How much frustration a ferromagnet on the square-kagome lattice with centred triangles survives, J = (−1, J₂, −1, −1)

Spins 1/2 sit on the infinite square-kagome lattice with centred triangles. Its 2D cell has ten sites (A1, A2, B1 to B4, C1 to C4), and B3(0,−1) is B3 shifted by (0,−1) cells. Each cell's 24 bonds form four symmetry classes:
class 1, J₁ = −1: A1–B1, A1–B2, A1–B3(0,−1), A1–B4(0,−1), A2–B1(1,0), A2–B2, A2–B3, A2–B4(1,0) (making a connected net)
class 2, J₂ > 0: B1–B2, B1–B4, B2–B3, B3–B4 (making squares)
class 3, J₃ = −1: A1–C1, A1–C2(0,−1), A2–C3(1,0), A2–C4 (spokes, making three-site paths)
class 4, J₄ = −1: B1–C1, B1–C3, B2–C1, B2–C4, B3–C2, B3–C4, B4–C2, B4–C3 (spokes, making octagons)
H = Σ J Sᵢ·Sⱼ counts each bond once, with ħ = 1. Bound J₂*, the largest J₂ at which the fully polarized state is a ground state.

Bounds are rounded outwards (lower ones down, upper ones up), and a tiny safety margin can shift even round values. Gaps come from the printed bounds.

Let p₁, p₂, p₃, p₄ average the singlet projector Π = 1/4 − S·S by class. A cell's energy exceeds the polarized state's by 8p₁ − 4J₂p₂ + 4p₃ + 8p₄. Three spins obey aΠ₁₂ + bΠ₂₃ ≥ Π₁₃/(1/a + 1/b) for a, b > 0, like conductances in series. The path B1–C1–B2 spans a class-2 bond. Sharing each ferromagnetic coupling among that path's symmetry copies gives 1 to each of its two class-4 bonds. So J₂* ≥ 1/(2 × 1) = 1/2.

To test a magnon, tilt the spins by small angles proportional to u = 1, 0, 2, 0, 0, −2, 1, −1, 0, 0 on A1, A2, B1, B2, B3, B4, C1, C2, C3, C4, changing sign with each step along the second axis. A bond's Π is then proportional to (Δu)², and by class Σ(Δu)² is 4 × 1² + 2 × 2² = 12, 2 × 2² + 4² = 24, 0 and 4 × 1² + 2 × 2² = 12. So J₂* ≤ (12 + 12)/24 = 1.

A search for compact bound states of two, three or four magnons found none that beats one magnon.

Spread the coefficients of 8p₁ − 4J₂p₂ + 4p₃ + 8p₄ over a cluster to make an operator W, perhaps with added terms whose weights cancel over equivalent places. If W ≥ 0, then summing its symmetry copies shows that no state lies below the polarized one, so J₂* ≥ J₂. Here is one of 12 clusters tried with tuned weights, the best trade-off of bound and simplicity in its size range:
I, C1 with its three neighbours and one further site: C1, A1, C2(0,−1), B1, B2
The table has the best J₂ at which a search by Newton's method certified each, to 0.001, with the number of free weights in brackets.
cluster | sites | equal weights | tuned weights | added pair terms | added four-site terms | gap relative to 1.000 | seconds
I | 5 | 0.999 | 0.999 (1) | none free | none free | 0.10% | <0.1

At J₂ = 0.99, number the sites of I from 1 to 5 and share out these weights evenly:
Π, class 1, total 8: 8 over 2–4, 2–5
Π, class 2, total −3.96: −3.96 over 4–5
Π, class 3, total 4: 2 over 1–2; 2 over 2–3
Π, class 4, total 8: 8 over 1–4, 1–5
Interval Cholesky factorization proves W ≥ 0.039 outside the polarized multiplet, where it vanishes, so J₂* ≥ 0.99. The table's 0.999 comes from a separate certificate at that J₂, with equal weights.

The best lower bound is the table's entry for I with equal weights, whose certificate isn't printed. So 0.999 ≤ J₂* ≤ 1.000. The two sides are only 0.001 apart.